A Delsarte–Yudin test of an eigenspace embedding of the block graph of a Steiner system S(2, 4, 25) as a ground state of −ln r on S²³

N = 50 classical particles lie on the unit sphere in ℝ²⁴, and r is the chord between two. The energy E sums −ln r over all 1225 pairs, and E₀ is its minimum. The candidate is the vertices of the block graph of a Steiner system S(2, 4, 25), which is distance-regular with intersection array {28, 12; 1, 16}, projected on the eigenspace 3 of its adjacency matrix and normalized.

Bounds are rounded outwards (lower ones down, upper ones up). Unlike other decimals, differences from a bound (also as percentages) use its printed value.

A vertex has 28, 21 others at graph distances 1, 2. The eigenvalue equation for the inner products t_i at distance i reads 28t₁ = 3, 1 + 15t₁ + 12t₂ = 3t₁, so they are 3/28, −4/21. Their squares sum to 25/12 over all vertices, which confirms the dimension 50/(25/12) = 24.

With t = x·y = 1 − r²/2, a pair has f(t) = −½ ln(2 − 2t). The zonal polynomials of S²³ are P₁ = t, P₂ = (24t² − 1)/23, P₃ = (26t³ − 3t)/23, P₄ = (728t⁴ − 156t² + 3)/575, … Decimals are calculated from unrounded values, and then rounded.
t | partners n | f | P₂ | P₃ | P₄
−4/21 | 21 | −0.43375 | −19/3381 | 3628/213003 | −1891/639009
3/28 | 28 | −0.289909 | −71/2254 | −3177/252448 | 573/252448
So E/N = ½ Σ n f = −8.6131. The candidate's structure factors S_k = 1 + Σ n P_k are S₁ = 0, S₂ = 0, S₃ = 81575/81144, S₄ = 4975/4968, so it's a 2-design. Any configuration's S_k are sums of squares, and for h = Σ c_k P_k,
2E/N = 50c₀ − h(1) + Σ n (f − h) + Σ_(k≥1) c_k S_k.
A bound needs h ≤ f and c₁, c₂, … ≥ 0.

Interpolating f at its own −4/21, −4/21, 3/28, 3/28 gives Newton coefficients −0.43375, 0.42, 0.212708, 0.151148, and h = −0.336033 + 0.517786 P₁ + 0.243506 P₂ + 0.133708 P₃. It proves E₀/N ≥ −8.6804, and misses the candidate by (c₃S₃)/2 ≈ 0.067.

In an ideal 3-design, the 49 partners would have Σt = −1, Σt² = 13/12, Σt³ = −1. Gauss quadrature puts them at the roots of 300t² + 276t − 1, that is at −0.9236, 0.0036, with weights 1.27, 47.73. Let h touch f nearby. The divided differences of f at −6/7, −6/7, 0, 0 are
order 0: −0.656093, −0.656093, −0.346574, −0.346574
order 1: 0.269231, 0.361106, 0.5
order 2: 0.107188, 0.162043
order 3: 0.0639972
Newton's products expand as
t + 6/7 = 6/7 + P₁
(t + 6/7)² = 913/1176 + (12/7) P₁ + (23/24) P₂
(t + 6/7)²t = 1/14 + (1083/1274) P₁ + (23/14) P₂ + (23/26) P₃
So h = −0.337536 + 0.507384 P₁ + 0.20786 P₂ + 0.0566129 P₃. The slack f − h = (t + 6/7)²t² f⁽⁴⁾(ξ)/24 is nonnegative, like every derivative of f. Hence E₀/N ≥ (50c₀ − h(1))/2 ≈ (50 × (−0.337536) − 0.434321)/2, and
−8.6556 ≤ E₀/N ≤ −8.6131.

These bounds differ by 0.0425, which is 11% of the 0.394 saved over random positions. Of the slack, 15.7% comes from t = −4/21, 17.3% from t = 3/28 and 67.0% from S₃. The candidate is not a ground state: numerical descent reaches a verified E/N ≤ −8.6539, which is below the candidate's E/N by 0.0408, or 96% of the gap. So −8.6556 ≤ E₀/N ≤ −8.6539.

Lower degrees give −8.74 (degree 1, contacts at −0.02) and −8.658 (degree 2, contacts at −1, 0.002).